The Neumann gap of a polyomino of 15 squares

· A · B · ·
C D E F G ·
· H I J K L
M N · · O ·

With ∂ψ/∂n = 0 on the boundary of these 15 unit squares, the continuum −∇² has λ₁ = 0. Bound λ₂. Does the Payne–Weinberger bound for convex regions survive?

Bounds are rounded outwards (lower ones down, upper ones up). Widths and ratios come from the printed bounds.

Let m be the mean of ψ on a square. Over adjacent pairs, Σ(m − m′)² ≤ ∫|∇ψ|², and the variance within the squares is at most ∫|∇ψ|²/π². Adding the variances between and within them gives 1/λ₂ ≤ 1/a + 1/π², where a is the gap of the squares' graph Laplacian.

Dropping DH, FJ and GK leaves a tree. Join every pair of squares by its path. By Cauchy–Schwarz, 15/a is at most the largest total length of the paths through one link.

link | smaller side | sizes | each side's summed distances to it | total length
EI | ABCDEFG | 7, 8 | 10, 15 | 7×8 + 8×10 + 7×15 = 241
IJ | JKLO | 4, 11 | 5, 23 | 4×11 + 11×5 + 4×23 = 191
JK | KLO | 3, 12 | 2, 34 | 3×12 + 12×2 + 3×34 = 162
HI | HMN | 3, 12 | 3, 26 | 3×12 + 12×3 + 3×26 = 150
DE | ACD | 3, 12 | 2, 28 | 3×12 + 12×2 + 3×28 = 144
EF | BFG | 3, 12 | 2, 28 | 3×12 + 12×2 + 3×28 = 144
HN | MN | 2, 13 | 1, 38 | 2×13 + 13×1 + 2×38 = 115
MN | M | 1, 14 | 0, 51 | 14 + 51 = 65
KL | L | 1, 14 | 0, 47 | 14 + 47 = 61
KO | O | 1, 14 | 0, 47 | 14 + 47 = 61
AD | A | 1, 14 | 0, 41 | 14 + 41 = 55
BF | B | 1, 14 | 0, 41 | 14 + 41 = 55
CD | C | 1, 14 | 0, 41 | 14 + 41 = 55
FG | G | 1, 14 | 0, 41 | 14 + 41 = 55

So a ≥ 15/241 and λ₂ ≥ 0.0618. The full Laplacian has the diagonal (1, 1, 1, 4, 3, 4, 2, 3, 3, 3, 4, 1, 1, 2, 1). With 0.197 taken off it, the pivots are 0.803, 0.803, 0.803, 1.31, 2.04, 2.07, 1.32, 1.66, 0.813, −0.832, 7.55, 0.670, 0.803, 0.615, 0.0035. Only J's is negative, so a > 0.197 and λ₂ ≥ 0.193. From above, try a bilinear ψ with these corner values:

  · −14 −15  10   9   ·   ·
−17 −15 −10   5  12  16   ·
−17 −15  −9   3  13  20  24
−23 −19 −13   3  17  22  24
−23 −21 −20   ·  23  22   ·

Summed from A to O, ∫|∇ψ|² = (84 + 124 + 24 + 184 + 1104 + 444 + 228 + 312 + 1216 + 904 + 274 + 64 + 64 + 220 + 114)/6 = 2680/3, ∫ψ² = (6594 + 2962 + 9228 + 5494 + 822 + 2670 + 8484 + 7212 + 1180 + 3364 + 11800 + 18256 + 16672 + 12094 + 15924)/36 = 30689/9 and ∫ψ = 3/4. Without its mean, ψ gives λ₂ ≤ 0.262. On triangles of diameter h, Crouzeix–Raviart elements with Liu's correction, and conforming linear ones, give these lower and upper bounds:

h | edges | lower | upper | width/upper | time
1 | 103 | 0.214 | 0.265 | 19% | 6 ms
1/2 | 386 | 0.227 | 0.248 | 8.5% | 10 ms
1/4 | 1492 | 0.2330 | 0.2408 | 3.2% | 20 ms
1/8 | 5864 | 0.2352 | 0.2384 | 1.3% | 0.2 s (also bounding λ₃ to λ₆)

The farthest corners are 6 apart across and 2 in height. For a convex region, Payne and Weinberger would give λ₂ ≥ π²/40 ≥ 0.246. Here that is false: it is 1.03 times the upper bound 0.2384.